Inner projections for two particles on a 3-sphere, with Rydberg-dressed repulsion

Two spin-½ fermions on the surface of a 3-sphere in ℝ⁴ have H = −½(∇₁² + ∇₂²) + V, with V = 50/(1 + r⁶) along the chord r, for unit radius. E is the lowest level of symmetry ³Pᵉ, whose states are functions of r times x₁y₂ − x₂y₁.

Bounds are rounded outwards (lower ones down, upper ones up). Gaps come from the printed numbers.

Write the state as f(r) times the free state with orbital momenta 1 and 1. On f, H = 3 + K + V, and means ⟨…⟩ have the weight r⁴(4 − r²)^(3/2) on [0, 2]. Here Krᵏ = ¼k(k + 8) rᵏ − k(k + 3) rᵏ⁻², so Kr² = −10 + 5r² and Kr³ = −18r + (33/4)r³. Its levels are 0, 5, 12, … ⟨Krᵏ⟩ = 0 and ⟨r⟩ = μ = (4096/945)/π ≈ 1.379680 give ⟨r²⟩ = 2, ⟨r³⟩ = (24/11)μ, ⟨r⁴⟩ = 14/3, ⟨r⁵⟩ = (768/143)μ, ⟨r⁶⟩ = 12, ⟨r⁷⟩ = (2048/143)μ, ⟨r⁸⟩ = 33, ⟨r⁹⟩ = (98304/2431)μ, ⟨r¹⁰⟩ = 286/3, ⟨r¹¹⟩ = (5505024/46189)μ and ⟨r¹²⟩ = 286.

Schwarz's inequality gives V ≥ |g⟩⟨g|/⟨g²/V⟩ for any g. Choosing g = (K − ε)f makes this weaker repulsion solvable: it lifts as many of K's levels above ε as the quadratic form G = ⟨fg⟩ + ⟨g²/V⟩ has negative directions. Try f = 1, with Kf = 0 and 1/V = (1 + r⁶)/50:
⟨(1 + r⁶)f²⟩ = ⟨1 + r⁶⟩ = 1 + 12 = 13.
So G = (13/50)ε² − ε, negative from 0 to 3.846. Hence E − 3 ≥ 3.846.

At ε = 4.402, one level must be lifted:
f = 1 + 0.29r² − 2.6r³
g = −7.302 + 46.8r + 0.17342r² − 10.0048r³
⟨fg⟩ ≈ −159.02897
⟨g²/V⟩ ≈ 159.02781.
G ≈ −0.00116 < 0, so E − 3 ≥ 4.402. Bazley's projection on 1, 2, 4, 8 and 16 of K's eigenfunctions gives 3.846, 4.296, 4.4246, 4.427985 and 4.427999163.

Building f from the first n of 1, r², r³, …, with Rayleigh–Ritz in the same, encloses E − 3. Gaps are relative to V's shift of this level, about 4.43.
n | lower | upper | gap | time
2 | 4.29 | 4.64 | 7.9% | 10 ms
3 | 4.402 | 4.436 | 0.77% | 10 ms
4 | 4.4245 | 4.4304 | 0.13% | 20 ms
6 | 4.42778 | 4.42808 | 0.0068% | 30 ms
8 | 4.427977 | 4.428003 | 0.00059% | 40 ms
12 | 4.42799875 | 4.42799919 | 9.9×10⁻⁶% | 80 ms
16 | 4.427999157 | 4.427999169 | 2.7×10⁻⁷% | 0.15 s
So, with Bazley's lower bound, 7.427999163 ≤ E ≤ 7.427999169.